Boundary terms in a cluster bound for the site-dependent Hubbard model on a chain with four-rings, pentagons and six sites per cell at n = 1

Spin-½ electrons move on an infinite one-dimensional lattice with sites A, B, C, D, E and F in each cell. Each cell's bonds, with the far end's cell offset in brackets, are of four types:
  α: A–E, C–F
  β: A–F
  γ: B–C, B–E, C–D, D–E
  δ: A–F(1), F–A(1)
Coordination numbers are 4 for A and F, 2 for B and D, and 3 for C and E.

  H = −Σ_bonds t T_ij + Σ_sites U d_i,

with T_ij = Σ_σ (c†_iσ c_jσ + h.c.), n_i = n_i↑ + n_i↓ and d_i = n_i↑ n_i↓. Here t = 1; U = 4 on A and F; U = −2 on B, C, D and E. There is n = 1 electron per site, and e is the ground-state energy per site.

Take the cluster A0 B0 C0 F0 A1, with sites numbered 1 to 5 in that order. Sites are named by position, so B1 is site B of cell 1. Which equalities between the means of equivalent operators raise its lower bound on e most, starting from equal weights?

Bounds are rounded outwards (lower ones down, upper ones up). Gaps and percentages come from the printed numbers.

Averaging a ground state over the lattice's symmetries keeps its energy and gives equivalent terms equal means. The equivalent sites are A ~ F, B ~ D and C ~ E. So if a cluster operator h has the same total coefficient, for each type of term, as one cell of H − μ Σ n_i, then 6e − 6μ = ⟨h⟩, which is at least the lowest level λ of h over all sectors of particle number and Sᶻ. Each bound has its own best μ, and a cluster's means refer to a mixture of the lowest states of h with the right density. The cluster has the bonds α 34, β 14, γ 23, δ 45. Equal weights give
  h = −2(T_34 + T_45) − T_14 − 4 T_23 + (8/3)(d_1 + d_4 + d_5) − 4(d_2 + d_3) − μ[(2/3)(n_1 + n_4 + n_5) + 2(n_2 + n_3)],
and e ≥ −2.3879 at μ ≈ 0.46. The largest sector has 100 states. Some of the means that should agree are (uncertified)
  d_1 0.020, d_4 0.172, d_5 0.090;
  n_1 0.689, n_4 0.924, n_5 0.754.

Upper bounds come from trial states. Uncorrelated sites, filled at random so as to minimize just the on-site terms, have energy −1. A BCS state (on-site pair amplitudes up to 0.30) gives e ≤ −1.7362. Matrix-product states of bond dimension 16, 40 and 100 give e ≤ −1.6915, −1.7454 and −1.7534. A gap is the distance from a lower bound to −1.7534, relative to the energy −1 + 1.7534 = 0.7534 gained over the uncorrelated sites.

If operators O₁ and O₂ are equivalent in the lattice, a multiple of O₁ − O₂ may be added to h, and the best one forces ⟨O₁⟩ = ⟨O₂⟩. We write X_ij = Σ_σ (c†_iσ c_jσ + h.c.) n_i,−σ. For the five types of operator whose means disagree most, among simple ones on up to three orbitals, imposing just the most violated relation gives
  n_2 n_4 − n_1 n_2, with mean 0.259: e ≥ −2.3799;
  n_4 − n_1, with mean 0.235: e ≥ −2.3779;
  X_45 − X_54, with mean 0.188: e ≥ −2.3827;
  n_2 d_4 − n_2 d_1, with mean 0.176: e ≥ −2.3577;
  T_12 − T_24, with mean 0.161: e ≥ −2.3857.
Each step below makes such trials and keeps the best, reoptimizing all coefficients. An arrow is a translation, and ~ another symmetry.
step | O₁ | O₂ | their sites | ⟨O₁⟩, ⟨O₂⟩ before | both after | lower bound | its rise as a share of the starting gap
1 | n_2 d_4 | n_2 d_1 | B0 F0 ~ B0 A0 | 0.197, 0.021 | 0.114 | −2.3577 | 4.8%
2 | X_15 | X_51 | A0 A1 ~ A1 A0 | 0.260, 0.172 | 0.199 | −2.3572 | 0.1%
3 | d_4 | d_1 | F0 ~ A0 | 0.116, 0.080 | 0.103 | −2.3514 | 0.9%
4 | X_42 | X_12 | F0 B0 ~ A0 B0 | −0.087, −0.169 | −0.107 | −2.3498 | 0.3%
5 | T_12 | T_24 | A0 B0 ~ B0 F0 | −0.311, −0.367 | −0.361 | −2.3494 | 0.1%
6 | d_4 | d_5 | F0 ~ A1 | 0.107, 0.092 | 0.102 | −2.3490 | 0.1%
7 | X_54 | X_45 | A1 F0 ~ F0 A1 | 0.553, 0.540 | 0.544 | −2.3486 | 0.1%
8 | X_14 | X_41 | A0 F0 ~ F0 A0 | 0.331, 0.303 | 0.308 | −2.3484 | 0.03%
9 | n_5 | n_1 | A1 → A0 | 0.796, 0.761 | 0.787 | −2.3481 | 0.05%

At step 3 the largest mismatch, 0.100 between n_4 and n_1, would have gained 0.0013, against 0.0058 for the one kept. Steps 1, 2, 4, 5, 7 and 8 bring in operators that h did not contain. Rounded to three decimals, the final certificate, at μ = 0.499, adds to h
  0.038(n_2 d_4 − n_2 d_1) + 0.177(X_15 − X_51) + 2.18(d_4 − d_1) + 0.268(X_42 − X_12) + 0.1(T_12 − T_24) + 1.467(d_4 − d_5) + 0.393(X_54 − X_45) + 0.129(X_14 − X_41) + 0.112(n_5 − n_1).
With 0, 1, 2, … electrons the lowest levels are about 0.00, −5.53, −12.92, −15.37, −17.082, −17.082, −17.082, −16.93, −16.60, −13.22, −5.99. The proved minimum gives e ≥ [−17.0822 + 0.499 × 6]/6 ≥ −2.3481.

Optimizing the weights of H's terms imposes 4 relations and gives −2.3531. Whole families, with S_i the spin at i, P_ij = c†_i↑ c†_i↓ c_j↓ c_j↑ + h.c., Y_ij = Σ_σ (c†_iσ c_jσ + h.c.)(n_i,−σ − n_j,−σ)², S_ij = ½ c†_i σ c_j + h.c. (σ being the Pauli matrices) and R_kij = c†_k↑ c†_k↓ (c_i↓ c_j↑ + c_j↓ c_i↑) + h.c., add to that:
family | more relations | lower bound | share of that gap closed
+ X_ij | 5 | −2.3482 | 0.8%
+ n_i d_j | 5 | −2.3500 | 0.5%
+ d_k T_ij | 1 | −2.3517 | 0.2%
+ R_kij | 1 | −2.3526 | 0.1%
+ d_i d_j | 1 | −2.3526 | 0.1%
+ the families on up to two orbitals together | 16 | −2.3479 | 0.9%
+ the families on up to three orbitals together | 22 | −2.3478 | 0.9%
The single families' largest mismatches at the optimized weights are X_42 −0.086 against X_12 −0.169; n_1 d_4 0.055 against n_4 d_1 0.041; d_1 T_24 0.010 against d_4 T_12 −0.021; R_412 −0.042 against R_124 −0.071; d_2 d_4 0.038 against d_1 d_2 0.032.
The families d_k S_i·S_j, n_k T_ij, n_i n_j, T_ij, S_i·S_j, P_ij, Y_ij, S_k·S_ij and n_k S_i·S_j, with nine relations in all, gain next to nothing alone and have no row. The last row took 0.3 s from a warm start, and the nine chosen relations reach 99.3% of its gain over their starting point.

The gap 0.5944 of the best bound splits among the terms of H by the difference of their uncertified means:
term | coefficient per site | mean in the bound | in the best trial state | part of the gap
d_i on A and F | 4/3 | 0.10239 | 0.04143 | −0.0813
d_i on B and D | −2/3 | 0.39224 | 0.35688 | 0.0236
d_i on C and E | −2/3 | 0.31473 | 0.56557 | −0.1672
T_ij on α bonds | −1/3 | 0.77670 | 0.82139 | −0.0149
T_ij on β bonds | −1/6 | 0.86543 | 0.73454 | 0.0218
T_ij on γ bonds | −2/3 | 1.70556 | 0.89835 | 0.5381
T_ij on δ bonds | −1/3 | 1.41836 | 0.59582 | 0.2742
These approximate parts add up to 0.5943.

Result: −2.3478 ≤ e ≤ −1.7534, a gap of 79%. The lower bound comes from adding the families on up to three orbitals together, by a separate certificate that is not shown. The best mean-field energy found, −1.7362, is too high by 0.0172 to 0.6116.